Bose–Hubbard model on the face-centred cubic lattice at fixed chemical potential: moment bootstrap

Each site of the infinite face-centred cubic lattice holds any number of bosons, n = b†b. A site has 12 neighbours.
H = −Σ_⟨ij⟩ (b_i†b_j + h.c.) + 8 Σ n_i(n_i − 1) − 4 Σ n_i.
Bound e, the lowest energy per site over all particle numbers.

Bounds and proved ranges are rounded outwards (lower ends down, upper ends up). Gaps come from the rounded bounds.

For a first lower bound, dropping (b_i − b_j)†(b_i − b_j) ≥ 0 from every bond leaves 8n(n − 1) − 16n on each site. For n = 0, 1, 2, … this convex function starts 0, −16, −16, 0, so e ≥ −16.

Trial states give the upper bounds −10.949 from a mean-field product with ⟨n⟩ = 1.27 and |⟨b⟩| = 1.06; −10.970 from a product of clusters of 4 sites.

The bootstrap works with the moments of a large periodic lattice's ground state, which stays a ground state when averaged over the space group, complex conjugation and the global phase. Let 1 be a neighbour of site 0, and average over the choices. Then
e = −4⟨n⟩ + 8⟨b†²b²⟩ − 12⟨b₀†b₁⟩.
Minimizing this under constraints that the ground state obeys gives a lower bound. For any operators O, the matrix ⟨O†O′⟩ is positive (positivity), and ⟨[H, O]⟩ = 0 (stationarity). As no O can lower the energy, the matrix G(O, O′) = ½⟨O†[H, O′] + O′†[H, O]⟩ is positive too (stability). For example,
G(b, b) = 4⟨n⟩ − 16⟨b†²b²⟩ + 12⟨b₀†b₁⟩
G(b†, b†) = −4 + 28⟨n⟩ + 16⟨b†²b²⟩ − 12⟨b₀†b₁⟩
G(n, n) = 12⟨b₀†b₁⟩
G(b², b²) = −8⟨b†²b²⟩ − 32⟨b†³b³⟩ + 24⟨b₀†²b₀b₁⟩
G(b†b², b†b²) = −12⟨b†²b²⟩ − 44⟨b†³b³⟩ − 16⟨b†⁴b⁴⟩ + 24⟨b₀†²b₀b₁⟩ + 12⟨b₀†³b₀²b₁⟩
G(b†², b†²) = 16 + 224⟨n⟩ + 200⟨b†²b²⟩ + 32⟨b†³b³⟩ − 48⟨b₀†b₁⟩ − 24⟨b₀†²b₀b₁⟩
G(b, b†b²) = −12⟨b†²b²⟩ − 16⟨b†³b³⟩ + 12⟨b₀†²b₀b₁⟩

The first rung is positivity for the operators 1, b₀², b₀³, and b, b† and n on site 0 and its 12 neighbours. Later rungs add stationarity and stability, which grow with the moments in use, and these groups of operators with their adjoints (not counting any that the first rung has):
hops (24 operators): b_i†b_j, n_j on bonds at site 0
cubics (122 operators): b_i, n_i b_i, n_i b_j, b_i†b_j² on the hops' bonds
pairs (49 operators): b_i², b_i b_j there
quartics (73 operators): b_i†²b_i², b_i†²b_i b_j, n_i n_j there
integers: ⟨O†(n₀ − m)(n₀ − m − 1)O′⟩ is positive, for m = 0…3 and O of degree 2 or less
Each dual certificate is checked in interval arithmetic. Its residual is controlled by a priori bounds ⟨b†ᵏbᵏ⟩ ≤ 2.0, 2.0, 2.2, 2.8, … for k = 1, 2, …, which follow from G(bᵏ, bᵏ) ≥ 0.

Each row keeps the earlier constraints. Where there was a choice, the first column shows the gap that each candidate would leave, and the best was taken. Gaps to −10.970 are relative to the size of the best trial state's hopping energy, which is 13.4.
gap if added | added | moments | largest matrix | e ≥ | gap | seconds (other candidates excluded)
– | first rung | 11 | 14 | −18.001 | 52% | 0.02
– | stationarity and stability | 19 | 14 | −18.001 | 52% | 0.03
hops 8.2%, cubics 9.1%, pairs 52%, quartics 34%, integers 38%* | hops | 117 | 38 | −12.071 | 8.2% | 0.2
cubics 4.4%, pairs 5.1%, quartics 3.4%, integers 8.2%* | quartics | 320 | 111 | −11.422 | 3.4% | 1
cubics 2.8%, pairs 3.4%, integers 3.2% | cubics | 913 | 111 | −11.343 | 2.8% | 10
pairs 2.8%, integers 2.8% | integers | 913 | 111 | −11.342 | 2.8% | 12
– | pairs | 913 | 111 | −11.341 | 2.8% | 12
The last rung has 40 stationarity equations. Its gap is 5.4% without stability, 4.4%* without quartics, 4.1% without hops, 3.2% without cubics and still 2.8% without any one of stationarity, integers or pairs. An asterisk means that the solver stalled short of the optimum, and the entry is the best that was certified with those constraints or some of them.

Some optimal moments of the first and last rungs follow. They are uncertified, and quantities at an optimum use their unrounded values. Extremizing a moment on the last rung, with the energy held below the best trial state's, proves a range for it. A dash marks a first-rung moment that isn't in e, or a range that wasn't calculated.
moment | first rung | last rung | proved range
⟨n⟩ | 1.50 | 1.28 | 1.18 to 1.34
⟨b†²b²⟩ | 0.75 | 0.93 | 0.74 to 1.04
⟨b₀†b₁⟩ | 1.50 | 1.14 | 1.01 to 1.19
⟨n₀n₁⟩ | – | 1.599 | –
⟨b†³b³⟩ | – | 0.352 | –
At the last optimum, G(b, b†b²)² ≤ G(b, b) G(b†b², b†b²) reads 3.38² ≤ 3.92 × 5.52. The density is strictly between 1 and 2, which excludes a Mott insulator of integer filling. In all, −11.341 ≤ e ≤ −10.970. Fitted to the last rung's moments, the operator A ≈ b₀ + 0.64n₀b₀ − 0.13 Σ_j b_j + 0.012n₀ Σ_j b_j − 0.019 Σ_j n_j b_j has ⟨A†A⟩ = 0.000093 before rounding, against 1.3 for its first term alone, so its square is a nearly tight constraint.

With stationarity, stability, hops, quartics and cubics added, at other chemical potentials:
coefficient of Σ n | e ≥ | trial state's e | ⟨n⟩
4 | −3.26 | −2.99 | 0.61 to 0.80
0 | −6.75 | −6.42 | 0.90 to 1.08
−8 | −17.01 | −16.58 | 1.45 to 1.61
−12 | −23.73 | −23.25 | 1.71 to 1.87